Is there a gap in a qutrit chain with the move 01 ↔ 20?

Each site of an infinite chain has the states |0⟩, |1⟩, |2⟩, and H = Σhᵢ, where hᵢ acts on 2 consecutive sites as P₁ + (1/2)P₂, with orthogonal projectors on
P₁: 3|01⟩ + |20⟩
P₂: |12⟩
Bound Δ, the infimum of the positive spectrum over all finite defects and domain walls between zero-energy states.

All bounds are rounded outwards (lower ones down, upper ones up). The percentage width comes from the printed bounds.

The moves conserve the count N(1) + N(2). Up to period 3, the repeating patterns on which no term acts are 0, 1, 2 and 021.

Upper bounds. H maps a finite defect in such patterns only to other shapes and positions of it, and any positive level among these is at least Δ (z is the Bloch phase per step, tried at ±1). A search of hundreds of defects for low levels gave these examples:
- …222 0 111… only hops, in steps of 1. On it 10H = 10 + 3z + 3z⁻¹. At z = −1 this is 2/5.
- …000 1 222… and …000 20 222… form a closed class, which stays in place. On it 10H = [[14,3], [3,1]]. Here the lowest level is (15 − √205)/20 ≤ 0.03411.
- …000 12 000…, …000 202 000…, …000 101 000… and …000 2001 000… form a closed class, which stays in place. On it 10H = [[15,3,3,0], [3,2,0,3], [3,0,18,3], [0,3,3,10]]. Here the lowest level is at most 0.0311199, a root of 100x³ − 350x² + 300x − 9.

On 3 sites, h₁+h₂ splits the strings on which it acts into connected classes:
001 020 (and 1 more with this spectrum): [[9,3], [3,1]]/10, eigenvalues 0, 1
011 201 220: [[9,3,0], [3,10,3], [0,3,1]]/10, eigenvalues 0, 7/10, 13/10
012 202: [[14,3], [3,1]]/10, characteristic polynomial 20x² − 30x + 1, eigenvalues (15 − √205)/20, (15 + √205)/20
101 120: [[9,3], [3,6]]/10, characteristic polynomial 20x² − 30x + 9, eigenvalues (15 − 3√5)/20, (15 + 3√5)/20
112 (and 3 more with this spectrum): 1/2

Lower bounds. Let εₘ be the least nonzero level of m consecutive terms with open ends. Terms more than 1 apart commute, so their products are ≥ 0, and ‖h‖ ≤ 1. Squaring the block and adding its translates, as Knabe did, then gives Δ ≥ (mεₘ − 1)/(m − 1), which no length below makes positive. More flexibly, a semidefinite program makes Σᵢⱼhᵢhⱼ/(m − |i − j|) − γΣhᵢ/m + Y⊗1 − 1⊗Y ≥ 0 on the block, where Y acts on the excited states of m − 1 terms, within each class of strings that they connect. Over all translates Y cancels and only distant products are missing, so H² ≥ γH and Δ ≥ γ.
m | largest matrix | εₘ ≥ | in the class of | unknowns in Y | γ | seconds
2 | 3 | 0.0341 | 012 | 2 | fails (≈ −0.18) | 0.02
3 | 4 | 0.0311 | 0101 | 15 | none | 0.05
4 | 6 | 0.0311 | 00101 | 73 | 0.0268 | 0.4
5 | 9 | 0.0311 | 000101 | 303 | 0.0311197 | 1
6 | 12 | 0.0311 | 0000101 | – | not run | 0.2
7 | 18 | 0.0311 | 00000101 | – | not run | 0.5

What mattered at m = 5. Each version of that inequality is limited by a worst block state (uncertified), whose products at distance 0, 1, … add up to about the best γ, in units of its energy. With Y = 0 it has 14, 31, 19, 21, 15% of its energy on successive terms (averaged over degenerate states), whereas Y forces equal shares.
version | % of its energy in the leading parts of h | products by distance | γ
Y = 0 | P₂: 64, P₁: 36 | 0.679, −0.804, ≈0, ≈0, ≈0 | none
no products beyond distance 1 | P₂: 61, P₁: 39 | 0.697, −0.717 | none
full | P₂: 68, P₁: 32 | 0.6575, −0.6423, 0.0159, ≈0, ≈0 | 0.0311197

So 0.0311197 ≤ Δ ≤ 0.0311199, a width of under 0.001% of the upper bound.